Ground-space overlaps and the gap of an AKLT chain with biaxial anisotropy

On an infinite chain with the Cartesian spin-1 states |x⟩, |y⟩, |z⟩, Ω has amplitudes ⋯A(s₁)A(s₂)⋯, where
A(x) = [[0,3], [3,0]]
A(y) = [[0,4], [−4,0]]
A(z) = [[6,0], [0,−6]]
In H = Σhᵢ, each h projects 2 adjacent sites on the kernel of their density matrix in Ω. Bound the bulk gap Δ.

All bounds are rounded outwards (lower ones down, upper ones up). Percentages come from the printed bounds.

The entries of A(s₁)A(s₂) give the 2-site states that occur in Ω:
(1,1): 9|xx⟩ − 12|xy⟩ + 12|yx⟩ − 16|yy⟩ + 36|zz⟩
(1,2): −18|xz⟩ − 24|yz⟩ + 18|zx⟩ + 24|zy⟩
(2,1): 18|xz⟩ − 24|yz⟩ − 18|zx⟩ + 24|zy⟩
(2,2): 9|xx⟩ + 12|xy⟩ − 12|yx⟩ − 16|yy⟩ + 36|zz⟩
They span 4 of 9 dimensions. Products of length 2 span all 2×2 matrices and 3 sites have exactly 4 zero-energy states. So on any longer stretch those differ only by their end indices, and Ω is the infinite chain's only one.

Lower bounds. Let εₘ be the least nonzero level of m consecutive terms with open ends. Terms more than 1 apart commute, so their products are ≥ 0, and ‖h‖ ≤ 1. Squaring the block and adding its translates, as Knabe did, then gives Δ ≥ (mεₘ − 1)/(m − 1), which no length below makes positive. Gosset and Mozgunov's weights j(m + 1 − j) on the terms give (28/27)(ε₆ − 3/28) at m = 6. A semidefinite program also finds a γ for which H² − γH splits into positive m-term pieces and positive distant products, so Δ ≥ γ.
m | largest matrix | εₘ ≥ | Gosset–Mozgunov | unknowns in the program | γ | seconds
2 | 7 | 1/2 | none | 6 | none | 0.01
3 | 21 | 0.3175 | 7/288 | 78 | 0.0395 | 0.04
4 | 61 | 0.2296 | 0.0352 | 780 | 0.0524 | 0.4
5 | 183 | 0.1796 | 0.0401 | 7260 | 0.0562 | 66
6 | 547 | 0.1482 | 0.0425 | – | not run | 1

The transfer map E(X) = ΣA(s)XA(s)ᵀ is [[36,25], [25,36]] on X₁₁,X₂₂ and [[−36,−7], [−7,−36]] on X₁₂,X₂₁. From (x + 43)(x + 29)(x − 11)(x − 61) = 0 its top eigenvalue is λ = 61, with left eigenvector L = diag(1, 1) and right R = diag(1, 1). The next in modulus is −43, so the correlation length is 2.86.

Inner products of n-site ground states are entries of Eⁿ, here block by block:
E²: [[1921,1800], [1800,1921]]; [[1345,504], [504,1345]]
They fix δ = ‖G_XY G_YZ − G_XYZ‖, where G projects on the zero-energy states of adjacent stretches X, Y, Z. Following Fannes, Nachtergaele and Werner, cover the chain by blocks XY of m terms, s = |X| = |Z| sites apart. Each is at least εₘ(1 − G), and those projectors add up to an operator with gap at least 1 − 2δ. Averaging over the s placements gives Δ ≥ (s/m)εₘ(1 − 2δ):
2+1+2 sites: δ ≤ 0.614, no bound
2+2+2 sites: δ ≤ 0.404, Δ ≥ (2/3)·0.3175·0.192 ≥ 0.0406
3+2+3 sites: δ ≤ 0.451, Δ ≥ (3/4)·0.2296·0.098 ≥ 0.0168
3+3+3 sites: δ ≤ 0.313, Δ ≥ (3/5)·0.1796·0.374 ≥ 0.0403
4+3+4 sites: δ ≤ 0.332, Δ ≥ (4/6)·0.1482·0.336 ≥ 0.0331
Nachtergaele's martingale method instead sorts an excitation by the leftmost site Z at which it leaves the ground space. If YZ has n sites and m terms, X is infinite and δ√n < 1, then Δ ≥ εₘ(1 − δ√n)²/m:
∞+2+1 sites: δ ≤ 0.379, δ√3 ≤ 0.657, Δ ≥ 1/2·0.343²/2 ≥ 0.0294
∞+3+1 sites: δ ≤ 0.258, δ√4 ≤ 0.516, Δ ≥ 0.3175·0.484²/3 ≥ 0.0247
∞+4+1 sites: δ ≤ 0.179, δ√5 ≤ 0.401, Δ ≥ 0.2296·0.599²/4 ≥ 0.0205
∞+5+1 sites: δ ≤ 0.125, δ√6 ≤ 0.307, Δ ≥ 0.1796·0.693²/5 ≥ 0.0172
∞+6+1 sites: δ ≤ 0.0874, δ√7 ≤ 0.232, Δ ≥ 0.1482·0.768²/6 ≥ 0.0145

One site has density matrix [[9,0,0], [0,16,0], [0,0,36]]/61. A single mode Σₓe^(ikx)(Oₓ − ⟨O⟩)Ω is orthogonal to Ω, so Δ is at most its energy f/S, where f and S are the Fourier sums over all x of ⟨O₀†HOₓ⟩ and of the connected Cₓ = ⟨O₀†Oₓ⟩. Cₓ and S come from unrounded values. Leaving out each O that repeats a bound:
O | ⟨O⟩ | C₀, C₁, C₂ | f | k | S | Δ ≤
|x⟩⟨x| | 9/61 | 468/3721, 0, 0 | 0.1671 − 0.08440 cos k | 0 | 468/3721 | 0.658
|x⟩⟨y| | 0 | 16/61, −144/3721, −0.00698 | 1805632/6076393 − (969536/6076393) cos k | 0 | 256/1525 | 50/61
|x⟩⟨z| | 0 | 36/61, −324/3721, 0.0414 | 0.6686 + 0.02799 cos k | π | 225/244 | 0.695
|y⟩⟨y| | 16/61 | 720/3721, 0, 0 | 0.3095 − 0.07747 cos k | 0 | 720/3721 | 1.20
|y⟩⟨z| | 0 | 36/61, −576/3721, 0.109 | 0.696 + 0.000160 cos k | π | 100/61 | 0.425
|z⟩⟨x| | 0 | 9/61, −324/3721, 0.0414 | 0.0964 − 0.0529 cos k | π | 117/244 | 0.312
|z⟩⟨y| | 0 | 16/61, −576/3721, 0.109 | 0.171 − 0.0338 cos k | π | 80/61 | 0.157
|z⟩⟨z| | 36/61 | 900/3721, 0, 0 | 0.3856 − 0.09812 cos k | 0 | 900/3721 | 1.19
Optimizing a plane wave of one tensor that replaces the A's on 1, 2, 3, 4, 5 sites (8, 24, 72, 216, 648 parameters, 2 s) gives Δ ≤ 0.0578, 0.0576, 0.0575, 0.0575, 0.0575 at k = π.

So 0.0562 ≤ Δ ≤ 0.0575, a width of 2.3% of the upper bound. Overlapping blocks reach 71% of the upper bound, and the martingale method 51%.